A lower bound worked in full for phosphorus pentafluoride (PF₅) with P–F1 at 1.9 Å, (4e, 4o)

The model geometry is D3h, with these bond lengths in Å: P–F1, P–F4, P–F5 1.56; P–F2, P–F3 1.59. From there P–F1 is set to 1.9 Å, the pieces moving rigidly. H is the Coulomb Hamiltonian of 4 electrons in the 4 natural orbitals of a ¹A₁ CASSCF/6-31G solution, with 28 inner orbitals (13 a₁, 2 a₂, 7 b₁, 6 b₂) kept full.

Orbitals (C2v labels; main atomic weights):
1 (b₂): σ(P–F2, P–F3); F2/F3 2p 76%, P 3p 20%
2 (a₁): σ(P–F1); F1 2p 71%, P 3p 12%
3 (a₁): σ*(P–F1); P 3p 27%, F1 2p 26%, P 3s 22%
4 (b₂): σ*(P–F2, P–F3); P 3p 49%, F2/F3 2p 18%, non-valence 23%

With E_pq = Σ_σ a†_pσ a_qσ, and leaving out the constant energy of the nuclei and inner orbitals, H = Σ h_pq E_pq + ½ Σ (pq|rs)(E_pq E_rs − δ_qr E_ps). The integrals below, rounded to whole millihartrees (mEh), define this finite model, whose lower bounds say nothing about the continuum. Those not related to them by permutation symmetry are zero.
h₁₁ = −1994, h₂₂ = −1901, h₃₃ = −1448, h₄₄ = −936, h₁₄ = −3, h₂₃ = −75
(11|11) = 501, (22|22) = 639, (33|33) = 578, (44|44) = 522, (11|22) = 289, (11|33) = 338, (11|44) = 492, (22|33) = 578, (22|44) = 315, (33|44) = 375
(12|12) = 18, (13|13) = 29, (14|14) = 109, (23|23) = 202, (24|24) = 20, (34|34) = 44
(11|14) = 62, (11|23) = −70, (12|13) = −22, (12|24) = 12, (12|34) = −17, (13|24) = −13, (13|34) = 17, (14|22) = −24, (14|23) = 2, (14|33) = −32, (14|44) = 26, (22|23) = 176, (23|33) = 109, (23|44) = −79, (24|34) = −29

Enclose its lowest singlet energy E by a trial state and a certificate short enough to check.

Energy bounds are rounded outwards (lower ones down, upper ones up), and floors on eigenvalues and the certificate's constant are rounded down. Gaps come from the printed energies.

The determinant Φ with occupations |2200⟩ has E₀ = 2h₁₁ + 2h₂₂ + (11|11) + (22|22) + 4(11|22) − 2(12|12) = −5530. These orthogonal functions have its spin:
E₃₂²Φ/2, with coupling to Φ (23|23) = 202, lies −2h₂₂ + 2h₃₃ − (22|22) + (33|33) − 4(11|22) + 4(11|33) + 2(12|12) − 2(13|13) = 1019 above it
E₄₁²Φ/2, with coupling to Φ (14|14) = 109, lies −2h₁₁ + 2h₄₄ − (11|11) + (44|44) − 4(11|22) + 4(22|44) + 2(12|12) − 2(24|24) = 2237 above it
On Φ and these, H − E₀ has the lower triangle [0; 202, 1019; 109, 0, 2237]. The coefficients 1, −0.19, −0.05 give E ≤ −5530 − 45.2816/1.0386 ≤ −5573.59. Full CI, which is numerically exact, gives E ≤ −5574.885, so the correlation energy E₀ − E is 44.885 mEh.

On 4 electrons, H is a sum over pairs of K = (h + h′)/3 + v, where h and h′ act on the pair's two electrons and v is their repulsion. A singlet has on average 3 singlet and 3 triplet pairs. Each costs at least K's lowest eigenvalue for its spin (the D condition). The normalized pair 11 has 2×(−1994)/3 + 501 = −828.3, and 12 has (−1994 − 1901)/3 + 289 ± 18. Here are K's blocks, as rounded lower triangles, each with a floor on its eigenvalues that was proved by exact elimination.
Singlet 11, 14, 22, 23, 33, 44: [−828.3; 86.3, −375.7; 18.0, 17.0, −628.3; −31.1, −30.0, 213.5, −336.3; 29.0, 24.0, 202.0, 118.8, −387.3; 109.0, 35.4, 20.0, −41.0, 44.0, −102.0] ≥ −861.5
Singlet 12, 13, 24, 34: [−991.3; −117.0, −780.3; −13.0, −15.0, −610.7; −11.0, −16.0, −133.0, −375.7] ≥ −1044.9
Triplet 12, 13, 24, 34: [−1027.3; −73.0, −838.3; 37.0, −19.0, −650.7; −15.0, 50.0, −75.0, −463.7] ≥ −1054.5
Triplet 14, 23: [−593.7; −4.0, −740.3] ≥ −740.5
So E ≥ −3×1044.9 − 3×1054.5 = −6298.2, a gap of 1611% of the correlation energy.

Holes give the Q condition. The full shell has the Fock elements F₁₁ = −1994 + 501 + 2×289 − 18 + 2×338 − 29 + 2×492 − 109 = 589, F₂₂ = −1901 + 639 + 2×289 − 18 + 2×578 − 202 + 2×315 − 20 = 862, F₃₃ = −1448 + 578 + 2×338 − 29 + 2×578 − 202 + 2×375 − 44 = 1437, F₄₄ = −936 + 522 + 2×492 − 109 + 2×315 − 20 + 2×375 − 44 = 1777, F₁₄ = −56 and F₂₃ = −37, and the energy tr(h + F) = −1614. Its 4 holes have −F for h and the same repulsion, and form 3 singlet and 3 triplet pairs.
Singlet 11, 14, 22, 23, 33, 44: [108.3; 114.1, −187.7; 18.0, 17.0, 64.3; −31.1, −30.0, 266.3, 13.7; 29.0, 24.0, 202.0, 171.6, −380.0; 109.0, 63.2, 20.0, −41.0, 44.0, −662.7] ≥ −692.1
Singlet 12, 13, 24, 34: [−176.7; −79.7, −308.3; 6.7, −15.0, −544.7; −11.0, 3.7, −95.7, −652.3] ≥ −708.5
Triplet 12, 13, 24, 34: [−212.7; −35.7, −366.3; 17.3, −19.0, −584.7; −15.0, 30.3, −37.7, −740.3] ≥ −750.8
Triplet 14, 23: [−405.7; −4.0, −390.3] ≥ −406.7
So E ≥ −1614 − 3×708.5 − 3×750.8 = −5991.9, a gap of 929%.

Subtracting squares first does better. Let γ_pq = ⟨E_pq⟩ and Γ_pq,rs = Σ_στ ⟨a†_pσ a†_qτ a_sτ a_rσ⟩ = Γ_qp,sr = Γ_rs,pq in a real state, so that ⟨H⟩ = Σ h_pq γ_pq + ½ Σ (pr|qs) Γ_pq,rs. ‖B‖² is ⟨B†B⟩ summed over any spin components, P†_pq = a†_p↑a†_q↓ + a†_q↑a†_p↓ (one term if p = q), and σ_pq = a†_p σ a_q with Pauli's matrices.
s₁ = ‖P†₂₂ + 0.64P†₂₃ + 0.19P†₃₃‖² = 1.8553 − 1.4096γ₂₂ − 0.4457γ₃₃ − 1.5232γ₂₃ + 0.5Γ₂₂,₂₂ + 0.4096Γ₂₃,₂₃ + 0.4096Γ₂₃,₃₂ + 0.01805Γ₃₃,₃₃ + 1.28Γ₂₂,₂₃ + 0.19Γ₂₂,₃₃ + 0.2432Γ₂₃,₃₃
s₂ = ‖P†₁₄ + 0.36P†₁₁ + 0.02P†₄₄‖² = 2.13 − 1.1296γ₁₁ − 1.0004γ₄₄ − 0.76γ₁₄ + 0.0648Γ₁₁,₁₁ + Γ₁₄,₁₄ + Γ₁₄,₄₁ + 0.0002Γ₄₄,₄₄ + 0.72Γ₁₁,₁₄ + 0.0072Γ₁₁,₄₄ + 0.04Γ₁₄,₄₄
s₃ = ‖P†₂₂ + 0.51P†₁₁ + 0.22P†₃₃ + 0.05P†₄₄‖² = 1.311 − 0.2601γ₁₁ − γ₂₂ − 0.0484γ₃₃ − 0.0025γ₄₄ + 0.13005Γ₁₁,₁₁ + 0.5Γ₂₂,₂₂ + 0.0242Γ₃₃,₃₃ + 0.00125Γ₄₄,₄₄ + 0.51Γ₁₁,₂₂ + 0.1122Γ₁₁,₃₃ + 0.0255Γ₁₁,₄₄ + 0.22Γ₂₂,₃₃ + 0.05Γ₂₂,₄₄ + 0.011Γ₃₃,₄₄
s₄ = ‖P†₁₁ − 0.5P†₂₂ + 0.05P†₄₄ − 0.05P†₃₃‖² = 1.255 − γ₁₁ − 0.25γ₂₂ − 0.0025γ₃₃ − 0.0025γ₄₄ + 0.5Γ₁₁,₁₁ + 0.125Γ₂₂,₂₂ + 0.00125Γ₃₃,₃₃ + 0.00125Γ₄₄,₄₄ − 0.5Γ₁₁,₂₂ − 0.05Γ₁₁,₃₃ + 0.05Γ₁₁,₄₄ + 0.025Γ₂₂,₃₃ − 0.025Γ₂₂,₄₄ − 0.0025Γ₃₃,₄₄
s₅ = ‖P†₁₃ − 0.8P†₁₂ − 0.32P†₂₄‖² = 3.4848 − 1.64γ₁₁ − 0.7424γ₂₂ − γ₃₃ − 0.1024γ₄₄ − 0.512γ₁₄ + 1.6γ₂₃ + 0.64Γ₁₂,₁₂ + 0.64Γ₁₂,₂₁ + Γ₁₃,₁₃ + Γ₁₃,₃₁ + 0.1024Γ₂₄,₂₄ + 0.1024Γ₂₄,₄₂ − 1.6Γ₁₂,₁₃ + 0.512Γ₁₂,₂₄ − 1.6Γ₁₂,₃₁ + 0.512Γ₁₂,₄₂ − 0.64Γ₁₃,₂₄ − 0.64Γ₁₃,₄₂
s₆ = ‖P†₁₂ + 0.78P†₁₃ − 0.07P†₂₄‖² = 3.2266 − 1.6084γ₁₁ − 1.0049γ₂₂ − 0.6084γ₃₃ − 0.0049γ₄₄ + 0.14γ₁₄ − 1.56γ₂₃ + Γ₁₂,₁₂ + Γ₁₂,₂₁ + 0.6084Γ₁₃,₁₃ + 0.6084Γ₁₃,₃₁ + 0.0049Γ₂₄,₂₄ + 0.0049Γ₂₄,₄₂ + 1.56Γ₁₂,₁₃ − 0.14Γ₁₂,₂₄ + 1.56Γ₁₂,₃₁ − 0.14Γ₁₂,₄₂ − 0.1092Γ₁₃,₂₄ − 0.1092Γ₁₃,₄₂
s₇ = ‖P†₂₃ − 0.4P†₁₁‖² = 2.16 − 0.16γ₁₁ − γ₂₂ − γ₃₃ + 0.08Γ₁₁,₁₁ + Γ₂₃,₂₃ + Γ₂₃,₃₂ − 0.8Γ₁₁,₂₃
s₈ = ‖σ₁₄ − 0.06σ₄₁ − 0.04σ₂₃ + 0.02σ₃₂‖² = 0.0108γ₁₁ + 0.0012γ₂₂ + 0.0048γ₃₃ + 3γ₄₄ − 2.0072Γ₁₄,₁₄ − 1.0036Γ₁₄,₄₁ − 0.004Γ₂₃,₂₃ − 0.002Γ₂₃,₃₂ + 0.36Γ₁₁,₄₄ − 0.0896Γ₁₂,₃₄ − 0.0448Γ₁₂,₄₃ + 0.1648Γ₁₃,₂₄ + 0.0824Γ₁₃,₄₂ + 0.0048Γ₂₂,₃₃
s₉ = ‖E₂₃ + 0.49E₁₄ + 0.2E₃₂ + 0.05E₄₁‖² = 0.0025γ₁₁ + 0.04γ₂₂ + γ₃₃ + 0.2401γ₄₄ + 0.2426Γ₁₄,₄₁ + 1.04Γ₂₃,₃₂ + 0.049Γ₁₁,₄₄ + 0.296Γ₁₂,₄₃ + Γ₁₃,₄₂ + 0.4Γ₂₂,₃₃

In ⟨H⟩ − 315.1s₁ − 261.1s₂ − 168s₃ − 143s₄ − 53s₅ − 26s₆ − 60.8s₇ − 212s₈ − 61s₉, these coefficients change:
constant: −1.8553×315.1 − 2.13×261.1 − 1.311×168 − 1.255×143 − 3.4848×53 − 3.2266×26 − 2.16×60.8 ≥ −1940.38
γ₁₁: −1994 + 1.1296×261.1 + 0.2601×168 + 143 + 1.64×53 + 1.6084×26 + 0.16×60.8 − 0.0108×212 − 0.0025×61 ≈ −1376.34
γ₂₂: −1901 + 1.4096×315.1 + 168 + 0.25×143 + 0.7424×53 + 1.0049×26 + 60.8 − 0.0012×212 − 0.04×61 ≈ −1129.5
γ₃₃: −1448 + 0.4457×315.1 + 0.0484×168 + 0.0025×143 + 53 + 0.6084×26 + 60.8 − 0.0048×212 − 61 ≈ −1231.47
γ₄₄: −936 + 1.0004×261.1 + 0.0025×168 + 0.0025×143 + 0.1024×53 + 0.0049×26 − 3×212 − 0.2401×61 ≈ −1319.11
γ₁₄: −6 + 0.76×261.1 + 0.512×53 − 0.14×26 ≈ 215.93
γ₂₃: −150 + 1.5232×315.1 − 1.6×53 + 1.56×26 ≈ 285.72
Γ₁₁,₁₁: 250.5 − 0.0648×261.1 − 0.13005×168 − 0.5×143 − 0.08×60.8 ≈ 135.37
Γ₁₂,₁₂: 289 − 0.64×53 − 26 = 229.08
Γ₁₂,₂₁: 18 − 0.64×53 − 26 = −41.92
Γ₁₃,₁₃: 338 − 53 − 0.6084×26 ≈ 269.18
Γ₁₃,₃₁: 29 − 53 − 0.6084×26 ≈ −39.82
Γ₁₄,₁₄: 492 − 261.1 + 2.0072×212 ≈ 656.43
Γ₁₄,₄₁: 109 − 261.1 + 1.0036×212 − 0.2426×61 ≈ 45.86
Γ₂₂,₂₂: 319.5 − 0.5×315.1 − 0.5×168 − 0.125×143 ≈ 60.08
Γ₂₃,₂₃: 578 − 0.4096×315.1 − 60.8 + 0.004×212 ≈ 388.98
Γ₂₃,₃₂: 202 − 0.4096×315.1 − 60.8 + 0.002×212 − 1.04×61 ≈ −50.88
Γ₂₄,₂₄: 315 − 0.1024×53 − 0.0049×26 ≈ 309.45
Γ₂₄,₄₂: 20 − 0.1024×53 − 0.0049×26 ≈ 14.45
Γ₃₃,₃₃: 289 − 0.01805×315.1 − 0.0242×168 − 0.00125×143 ≈ 279.07
Γ₄₄,₄₄: 261 − 0.0002×261.1 − 0.00125×168 − 0.00125×143 ≈ 260.56
Γ₁₁,₁₄: 124 − 0.72×261.1 ≈ −63.99
Γ₁₁,₂₂: 18 − 0.51×168 + 0.5×143 = 3.82
Γ₁₁,₂₃: −44 + 0.8×60.8 = 4.64
Γ₁₁,₃₃: 29 − 0.1122×168 + 0.05×143 ≈ 17.3
Γ₁₁,₄₄: 109 − 0.0072×261.1 − 0.0255×168 − 0.05×143 − 0.36×212 − 0.049×61 ≈ 16.38
Γ₁₂,₁₃: −140 + 1.6×53 − 1.56×26 = −95.76
Γ₁₂,₂₄: 24 − 0.512×53 + 0.14×26 ≈ 0.5
Γ₁₂,₃₁: −44 + 1.6×53 − 1.56×26 = 0.24
Γ₁₂,₃₄: −26 + 0.0896×212 ≈ −7
Γ₁₂,₄₂: −48 − 0.512×53 + 0.14×26 ≈ −71.5
Γ₁₂,₄₃: 4 + 0.0448×212 − 0.296×61 ≈ −4.56
Γ₁₃,₂₄: −34 + 0.64×53 + 0.1092×26 − 0.1648×212 ≈ −32.18
Γ₁₃,₄₂: 4 + 0.64×53 + 0.1092×26 − 0.0824×212 − 61 ≈ −37.71
Γ₁₄,₄₄: 52 − 0.04×261.1 ≈ 41.56
Γ₂₂,₂₃: 352 − 1.28×315.1 ≈ −51.33
Γ₂₂,₃₃: 202 − 0.19×315.1 − 0.22×168 − 0.025×143 − 0.0048×212 − 0.4×61 ≈ 76.18
Γ₂₂,₄₄: 20 − 0.05×168 + 0.025×143 ≈ 15.18
Γ₂₃,₃₃: 218 − 0.2432×315.1 ≈ 141.37
Γ₃₃,₄₄: 44 − 0.011×168 + 0.0025×143 ≈ 42.51
Sharing each, unrounded, among its equal moments gives new integrals, and a new K.
Singlet 11, 14, 22, 23, 33, 44: [−646.82; 5.65, −196.19; 3.82, 16.97, −632.85; 3.28, −30.00, 31.05, −448.89; 17.30, 24.04, 76.18, 167.31, −262.84; 16.38, 80.28, 15.18, −41.01, 42.51, −358.29] ≥ −648.38
Singlet 12, 13, 24, 34: [−648.12; −0.14, −639.91; 0.49, −34.94, −492.31; −5.78, 20.99, −60.38, −431.19] ≥ −648.39
Triplet 12, 13, 24, 34: [−564.28; −0.38, −560.27; 0.01, 2.77, −521.20; −1.22, 13.01, −2.38, −519.19] ≥ −564.34
Triplet 14, 23: [−287.92; −4.00, −347.13] ≥ −347.40
So E ≥ −1940.38 − 3×648.39 − 3×564.34 = −5578.57, a gap of 8.2%, and with the short trial state −5578.57 ≤ E ≤ −5573.59.

What each square buys, with the weights optimized afresh each time:
square | E ≥ with those up to it | E ≥ with all but it
s₁ | −5815 | −5824
s₂ | −5684.8 | −5726.8
s₃ | −5668.7 | −5668.6
s₄ | −5628.3 | −5644.2
s₅ | −5603.3 | −5609.6
s₆ | −5593.7 | −5587.1
s₇ | −5588.7 | −5586.4
s₈ | −5585.1 | −5587.0
s₉ | −5578.3 | −5585.1

A semidefinite program over all squares of aa, a†a† and a†a (DQG) certifies −5575.888 (a gap of 2.2%, in 0.06 s). Adding T1 and T2′, the sums of two squares of cubic operators whose three-electron terms cancel, gives −5574.886 (exact but for rounding).